Which of P, Q, G, T1 and T2 are needed: 6 electrons in 6 orbitals of [1.1.1]propellane with its C2–C5 bond stretched to 1.70 Å

[1.1.1]propellane (C₅H₆, SMILES C1C23CC12C3, with its heavy atoms numbered from the left), with its C2–C5 bond stretched from 1.51 to 1.70 Å. Bond lengths in Å: C4–C5 1.47; C1–C4 1.50; C2–C4 1.62. We keep 6 electrons in 6 atom-centred combinations of RHF/6-31G orbitals, and freeze the other 30. They are 1 = sp(C1→C4), 2 = sp(C4→C1), 3 = sp(C2), 4 = p(C4), 5 = sp(C5), 6 = sp′(C2).

H = Σ h_pq E_pq + ½ Σ (pq|rs)(E_pq E_rs − δ_qr E_ps), where E_pq = a_p†a_q + b_p†b_q, and a and b annihilate up and down electrons. Our bounds are for this finite model, defined by these rounded integrals, with h_pq = h_qp, (pq|rs) = (qp|rs) = (rs|pq) and all others zero. Repulsion integrals under 4 were replaced by their mean field. All energies are in millihartree.
h11 = −2033, h22 = −2236, h33 = −2397, h44 = −2120, h55 = −2064, h66 = −2260, h12 = −405, h13 = −67, h14 = −149, h15 = −30, h16 = 55, h23 = −34, h24 = −77, h25 = −10, h26 = 46, h34 = −163, h35 = −341, h36 = −155, h45 = −145, h46 = 96, h56 = −118
(11|11) = 739, (11|22) = 457, (11|33) = 310, (11|44) = 376, (11|55) = 251, (11|66) = 259, (22|22) = 786, (22|33) = 306, (22|44) = 595, (22|55) = 301, (22|66) = 240, (33|33) = 735, (33|44) = 374, (33|55) = 412, (33|66) = 572, (44|44) = 631, (44|55) = 335, (44|66) = 288, (55|55) = 697, (55|66) = 326, (66|66) = 666
(12|12) = 12, (24|24) = 59, (34|34) = 5, (35|35) = 13, (36|36) = 69, (45|45) = 5, (46|46) = 6, (56|56) = 6
(11|12) = 6, (11|14) = 6, (11|15) = 6, (11|16) = −12, (11|23) = 4, (11|24) = 41, (11|26) = −11, (11|35) = 6, (11|45) = −6, (11|46) = −5, (22|12) = 17, (22|14) = 4, (22|23) = 11, (22|24) = 27, (22|25) = 8, (22|26) = −22, (22|34) = −13, (22|35) = 12, (22|36) = 7, (22|46) = −12, (22|56) = −10, (33|13) = −7, (33|14) = 13, (33|23) = −7, (33|24) = 35, (33|25) = −8, (33|34) = −6, (33|35) = 16, (33|36) = 53, (33|46) = 19, (44|23) = 9, (44|24) = 39, (44|26) = −15, (44|34) = −9, (44|35) = 14, (44|36) = 7, (44|46) = −9, (44|56) = −11, (55|13) = −4, (55|14) = 4, (55|24) = 16, (55|25) = −13, (55|35) = 17, (55|36) = 51, (55|45) = 23, (55|56) = −27, (66|14) = 11, (66|16) = 7, (66|23) = −7, (66|24) = 21, (66|25) = −5, (66|26) = 4, (66|35) = −5, (66|36) = 12, (66|45) = −7, (66|46) = 38, (66|56) = 4
(12|24) = 4, (14|24) = 4, (35|36) = 14, (36|45) = 4, (36|56) = −7

We want the energy E of the lowest singlet to within 0.5. In which order should the standard conditions be added, and which make others redundant? The variational 2-RDM (two-electron reduced density matrix) lower bound, or bootstrap, is a semidefinite program. Its unknowns are the one- and two-body moments (expectation values), and it minimizes ⟨H⟩ under conditions that the true state meets. The moments that it finds, the minimizer, need not be those of any state. They can be taken real, and averaged over spin rotations. They obey the sum rules ⟨N⟩ = 6, ⟨E_pq N⟩ = 6⟨E_pq⟩ and ⟨S²⟩ = 0, with ⟨b_p†a_q S₊⟩ = 0 since S₊ = Σ a_p†b_p annihilates a singlet. The usual conditions are ⟨O†O⟩ ≥ 0 for every O that removes two electrons (the P condition), adds two (Q) or moves one (G), and each splits into a singlet and a triplet block by the spin of O. We start with Q alone. We leave aside doublet T2, which is by far the largest block. At each step we try several further conditions, and keep the cheapest that meets the target, or else the cheapest that gains at least two thirds as much as the best.

For orbital 1, say, α1 = a1†a1, β1 = b1†b1, α1′ = 1 − α1, n1 = E11, m1 = 2 − n1, q1 = n1 − 1, S1 is its spin, and z1 and s1 project on zero and single occupation. A configuration lists the number of electrons in each orbital. The upper bound comes from a trial state, here the lowest singlet eigenvector, at −9433.957. Its main configurations, with their weights rounded down, are 111012 12.1%, 111111 9.5%, 110112 7.7%, 111102 6.3%, 021012 5.7%, 110022 4.6%. Numbers are computed in floating point unless they are called proved. Proved bounds are rounded outwards. Unproved energies and gains can be off by 1 in their last digit, as we round them so that they add up. Working uses the printed numbers, an expectation value given without working uses the unrounded moments, and a 0 may be a small number rounded.

Step 1. Q alone gives −11177.784, which leaves a gap of 1743.827. We show a few of the moments, rounded, in units of 10⁻³. We mostly pick ones that differ a lot from the trial state's, or that a test below depends on.
moment | meaning | trial state | minimizer
q2 | excess electrons in sp(C4→C1) | 74 | −680
s2 | sp(C4→C1) singly occupied | 580 | 1680
q1q2 | excess electrons in sp(C1→C4) times excess electrons in sp(C4→C1) | −392 | −1762
q2q3 | excess electrons in sp(C4→C1) times excess electrons in sp(C2) | 0 | 2567
S2·S3 | spin correlation of sp(C4→C1) and sp(C2) | −4 | −730
E53 | an electron from sp(C2) to sp(C5) | 772 | 1360
E21n2 | an electron from sp(C1→C4) to sp(C4→C1), times electrons in sp(C4→C1) | 519 | 1345
Against the trial state, the minimizer changes the terms of H that move no electrons by −1373.33. Among the others, it saves most on moving an electron from sp(C2) to sp(C5) (−339.08), then an electron from sp(C1→C4) to sp(C4→C1) (−286.63), then an electron from sp(C1→C4) to p(C4) (−105.47).

To find the numbered tests, we scan thousands of simple inequalities at the minimizer, and pick a few that it breaks, favouring short ones with a large estimated gain.

(1) X = β1 + α2 + β2 + α4 − 1 takes integer values, so X(X − 1) ≥ 0.
⟨½X(X − 1)⟩ = ⟨1 − β1 − α2 − β2 − α4 + β1α2 + β1β2 + β1α4 + α2β2 + α2α4 + β2α4⟩ = 1000 − 458 − 160 − 160 − 882 + (−381) + (−381) + 341 + (−680) + 42 + 43 = −1676, which is impossible. The trial state gives 185.

(2) This tests the amplitude for moving an electron from sp(C1→C4) to sp(C4→C1) with the P operators u = a1b2 and v = a2b2.
⟨u†u⟩ = ⟨α1β2⟩ = ⟨¼ + ¼ q1 + ¼ q2 + ¼ q1q2 − ⅓ S1·S2⟩ = 250 + ¼(−83) + ¼(−680) + ¼(−1762) − ⅓(0) ≈ −381, which is already impossible
⟨v†v⟩ = ⟨α2β2⟩ = ⟨½ + ½ q2 − ½ s2⟩ = 500 + ½(−680) − ½(1680) = −680, which is already impossible
⟨u†v⟩ = ⟨a2†a1β2⟩ = ⟨½ E21n2⟩ = ½(1345) = 672.5
For O = u − v, ⟨O†O⟩ = −381 + (−680) − 2(672.5) = −2406, which is impossible. The trial state gives 30.

Erdahl's T1 condition is ⟨O†O + OO†⟩ ≥ 0 for any sum O of products of three annihilators. The three-body terms cancel. T2 is like T1, but for products of a creator followed by two annihilators. Doublet or quartet limits O to that spin.
A condition's cost is its number of Lagrange multipliers: one for an equation or inequality, and r(r + 1)/2 for each spin block with r rows, which makes 2034 for P, Q and G. Its least eigenvalue is that of its matrix at the current minimizer, in the moments' units, with a row for each distinct product of operators. Its gain is the rise in the bound when we add it and solve again.
condition | cost | least eigenvalue | gain
singlet P | 231 | −1995 | 1446.103
triplet P | 120 | −500 | 961.293
singlet G | 666 | −5989 | 1728.458
triplet G | 666 | −2995 | 1616.523
doublet T1 | 2485 | −1997 | 1714.168
quartet T1 | 210 | −500 | 968.607
quartet T2 | 4095 | −2995 | 1715.262
We keep singlet P, and the gap falls to 297.724.

Step 2.
moment | meaning | trial state | minimizer
s2 | sp(C4→C1) singly occupied | 580 | 659
q2q4 | excess electrons in sp(C4→C1) times excess electrons in p(C4) | −75 | −894
q3m6 | excess electrons in sp(C2) times holes in sp′(C2) | −29 | 566
S4·S5 | spin correlation of p(C4) and sp(C5) | −70 | 143
E41 | an electron from sp(C1→C4) to p(C4) | 95 | 204

(3) This tests the amplitude for moving a pair from sp(C1→C4) to sp(C4→C1) with the T1 operators u = a2b2a4 and v = a1b1a4, writing (u,v) for ⟨u†v + vu†⟩.
(u,u) = ⟨α2β2α4 + α2′β2′α4′⟩ = ⟨½ − ½ s2 + ½ q2q4⟩ = 500 − ½(659) + ½(−894) = −276.5, which is already impossible
(v,v) = ⟨α1β1α4 + α1′β1′α4′⟩ = ⟨½ − ½ s1 + ½ q1q4⟩ = 500 − ½(654) + ½(−77) = 134.5
(u,v) = ⟨a2†b2†b1a1⟩ = ⟨½ E21²⟩ = ½(291) = 145.5
For O = 2u − v, (O,O) = 4(−276.5) + 134.5 − 4(145.5) = −1553.5, which is impossible. The trial state gives 152.

(4) An odd number of electrons in sp(C4→C1) and sp(C5) leaves a net spin. With Y = q2 − 2 q3 − q5 + 2 m6 − 1 and T = S2 − S5, Y + 2Tz is odd, so its square is at least 1, and averaging over rotations gives 3Y² + 4T² ≥ 3.
⟨Y²⟩ = ⟨7 − 2 q2 + 4 q3 + 2 q5 − s2 − 4 s3 − s5 + 8 z6 − 4 q2q3 − 2 q2q5 + 4 q2m6 + 4 q3q5 − 8 q3m6 − 4 q5m6⟩ = 7000 − 2(−46) + 4(−199) + 2(9) − 659 − 4(644) − 680 + 8(18) − 4(564) − 2(−260) + 4(−617) + 4(−330) − 8(566) − 4(251) = −8513
⟨T²⟩ = ⟨¾ s2 + ¾ s5 − 2 S2·S5⟩ = ¾(659) + ¾(680) − 2(−22) ≈ 1048
⟨3Y² + 4T² − 3⟩ = 3(−8513) + 4(1048) − 3000 = −24347, which is impossible. The trial state gives 6384.

condition | cost | least eigenvalue | gain
triplet P | 120 | −355 | 185.884
singlet G | 666 | −1059 | 287.680
triplet G | 666 | −195 | 190.597
doublet T1 | 2485 | −542 | 281.067
quartet T1 | 210 | −370 | 208.534
quartet T2 | 4095 | −549 | 282.310
We keep quartet T1, and the gap falls to 89.190.

Step 3.
moment | meaning | trial state | minimizer
s3 | sp(C2) singly occupied | 539 | 647
q1m6 | excess electrons in sp(C1→C4) times holes in sp′(C2) | 18 | 158
q1q4 | excess electrons in sp(C1→C4) times excess electrons in p(C4) | 38 | 264
q3m6 | excess electrons in sp(C2) times holes in sp′(C2) | −29 | 199
E46 | an electron from sp′(C2) to p(C4) | −585 | −587

(5) This tests the amplitude for moving a pair from sp(C2) to sp(C5) with the T1 operators u = a3b3a6, v = b4a5a6 and w = a5b5a6.
(u,u) = ⟨α3β3α6 + α3′β3′α6′⟩ = ⟨½ + ½ q3 − ½ s3 − ½ q3m6⟩ = −8, which is already impossible
(v,v) = ⟨β4α5α6 + β4′α5′α6′⟩ = ⟨¼ + ¼ q4 + ¼ q5 + ¼ q4q5 − ¼ q4m6 − ¼ q5m6 − ⅓ S4·S5 − ⅓ S4·S6 + ⅓ S5·S6⟩ = 212
(w,w) = ⟨α5β5α6 + α5′β5′α6′⟩ = ⟨½ + ½ q5 − ½ s5 − ½ q5m6⟩ = 178
(u,v) = ⟨−a5†b4†b3a3⟩ = ⟨−½ E43E53⟩ = −79
(u,w) = ⟨a5†b5†b3a3⟩ = ⟨½ E53²⟩ = 88
(v,w) = ⟨−b5†b4α5 + b5†b4α6′⟩ = ⟨−½ E54n5 + ⅓ E54m6 − ⅙ E56E64⟩ = −36
For O = 3u + v − w, (O,O) = 9(−8) + 212 + 178 + 6(−79) − 6(88) − 2(−36) = −612, which is impossible. The trial state gives 351.

(6) X = m6 − q1 − q3, or 4 less the electrons in sp(C1→C4), sp(C2) and sp′(C2), takes integer values, so X² ≥ X.
⟨X⟩ = ⟨m6 − q1 − q3⟩ = 505 − (−17) − (−169) = 691
⟨X²⟩ = ⟨2 + m6 − s1 − s3 + 2 z6 + 2 q1q3 − 2 q1m6 − 2 q3m6⟩ = 2000 + 505 − 659 − 647 + 2(12) + 2(−87) − 2(158) − 2(199) = 335
⟨½X(X − 1)⟩ = ½(335) − ½(691) = −178, which is impossible. The trial state gives 332.

condition | cost | least eigenvalue | gain
triplet P | 120 | 0 | 0.000
singlet G | 666 | −264 | 81.776
triplet G | 666 | −30 | 8.736
doublet T1 | 2485 | −85 | 72.533
quartet T2 | 4095 | −90 | 74.203
The last addition has cut the gain of triplet P from 185.884 to 0.000. We keep singlet G, and the gap falls to 7.414.

Step 4. The unit is now 10⁻⁴.
moment | meaning | trial state | minimizer
S1·S2 | spin correlation of sp(C1→C4) and sp(C4→C1) | −4167 | −4284
S1·S4 | spin correlation of sp(C1→C4) and p(C4) | −153 | −305
S2·S4 | spin correlation of sp(C4→C1) and p(C4) | 53 | 235
E54 | an electron from p(C4) to sp(C5) | 3917 | 3949
E36² | a pair from sp′(C2) to sp(C2) | −448 | −635
Against the trial state, the minimizer changes the terms of H that move no electrons by −10.12. Among the others, it saves most on moving a pair from sp′(C2) to sp(C2) (−1.29), then an electron from p(C4) to sp(C5) (−1.19).

(7) This tests the amplitude for moving an electron from sp′(C2) to sp(C4→C1) with the T1 operators u = a1a2b4, v = a1a2b5 and w = a1a4b6.
(u,u) = ⟨α1α2β4 + α1′α2′β4′⟩ = ⟨¼ + ¼ q1q2 + ¼ q1q4 + ¼ q2q4 + ⅓ S1·S2 − ⅓ S1·S4 − ⅓ S2·S4⟩ = 52
(v,v) = ⟨α1α2β5 + α1′α2′β5′⟩ = ⟨¼ + ¼ q1q2 + ¼ q1q5 + ¼ q2q5 + ⅓ S1·S2 − ⅓ S1·S5 − ⅓ S2·S5⟩ = 104
(w,w) = ⟨α1α4β6 + α1′α4′β6′⟩ = ⟨¼ + ¼ q1 + ¼ q4 + ¼ q1q4 − ¼ q1m6 − ¼ q4m6 + ⅓ S1·S4 − ⅓ S1·S6 − ⅓ S4·S6⟩ = 2160
(u,v) = ⟨−b5†b4 + b5†b4α1 + b5†b4α2⟩ = ⟨⅙ E54 + ⅓ E54q1 + ⅓ E54q2 + ⅙ E14E51 + ⅙ E24E52⟩ = 43
(u,w) = ⟨a2†b4†b6a4⟩ = ⟨⅙ E26 + ⅙ E26q4 + ⅓ E46E24⟩ = 240
(v,w) = ⟨a2†b5†b6a4⟩ = ⟨⅓ E24E56 + ⅙ E54E26⟩ = −158
For O = 7u − 4v − w, (O,O) = 49(52) + 16(104) + 2160 − 56(43) − 14(240) + 8(−158) = −660, which is impossible. The trial state gives 717.

(8) This tests the amplitude for moving an electron from sp(C1→C4) to p(C4) with the T2 operators u = b2†a1a2, v = b1†a1a4 and w = b2†a1a4.
(u,u) = ⟨α1α2β2′ + α1′α2′β2⟩ = ⟨½ s2 + ⅔ S1·S2⟩ = 91
(v,v) = ⟨α1β1′α4 + α1′β1α4′⟩ = ⟨½ s1 + ⅔ S1·S4⟩ = 2784
(w,w) = ⟨α1β2′α4 + α1′β2α4′⟩ = ⟨¼ − ¼ q1q2 + ¼ q1q4 − ¼ q2q4 + ⅓ S1·S2 + ⅓ S1·S4 + ⅓ S2·S4⟩ = 2265
(u,v) = ⟨−a4†b2†b1a2⟩ = ⟨−⅙ E41 − ⅙ E41q2 − ⅓ E21E42⟩ = 366
(u,w) = ⟨a4†a2α1 − a4†a2β2⟩ = ⟨−⅓ E42 + ½ E42m2 + ⅙ E42q1 − ⅙ E12E41⟩ = −218
(v,w) = ⟨b2†b1 − b2†b1α1 − b2†b1α4⟩ = ⟨−⅓ E21 + ½ E21m1 − ⅓ E21q4 − ⅙ E41E24⟩ = 903
For O = 6u − v + w, (O,O) = 36(91) + 2784 + 2265 − 12(366) + 12(−218) − 2(903) = −489, which is impossible. The trial state gives 600.

condition | cost | least eigenvalue | gain
triplet P | 120 | −3.5 | 0.086
triplet G | 666 | −141 | 3.678
doublet T1 | 2485 | −93 | 6.578
quartet T2 | 4095 | −135 | 6.663
The last addition has raised the gain of triplet P from 0.000 to 0.086. We keep doublet T1, and the gap falls to 0.836.

Step 5.
moment | meaning | trial state | minimizer
S1·S4 | spin correlation of sp(C1→C4) and p(C4) | −153 | −183
S1·S5 | spin correlation of sp(C1→C4) and sp(C5) | 21 | 39
S2·S4 | spin correlation of sp(C4→C1) and p(C4) | 53 | 81
E54 | an electron from p(C4) to sp(C5) | 3917 | 3920
E36² | a pair from sp′(C2) to sp(C2) | −448 | −469

condition | cost | least eigenvalue | gain
triplet P | 120 | 1.5 | 0.000
triplet G | 666 | −7.2 | 0.168
quartet T2 | 4095 | −3.4 | 0.250
We keep triplet G, and the gap falls to 0.668.

We stop here, at our limit of five steps.

The bound falls short of the target.

T2′ extends T2 by letting each of its two squares add its own single annihilators, on any of the same orbitals, to O.
We are left with singlet Q, triplet Q, singlet P, quartet T1, singlet G, doublet T1 and triplet G, which cost 4609 and leave 0.668. For comparison, P, Q and G leave 4.312, and all nine blocks leave 0.540. Adding all of T2′ to those, at a cost of 30201, would leave 0.068.

For the conditions that we kept, the Lagrange multipliers write H as a constant plus terms with nonnegative expectation values (a sum-of-squares certificate, too long to print). Rounding them and the trial state, checking in exact arithmetic and rounding the result outwards proves −9434.626 ≤ E ≤ −9433.956.
Evaluating the certificate in the trial state shows where the remaining gap is, rounded so as to add up: 0.020 in singlet Q, 0.025 in singlet P, 0.012 in quartet T1, 0.306 in singlet G, 0.271 in doublet T1 and 0.034 in triplet G. The other condition has under 0.001.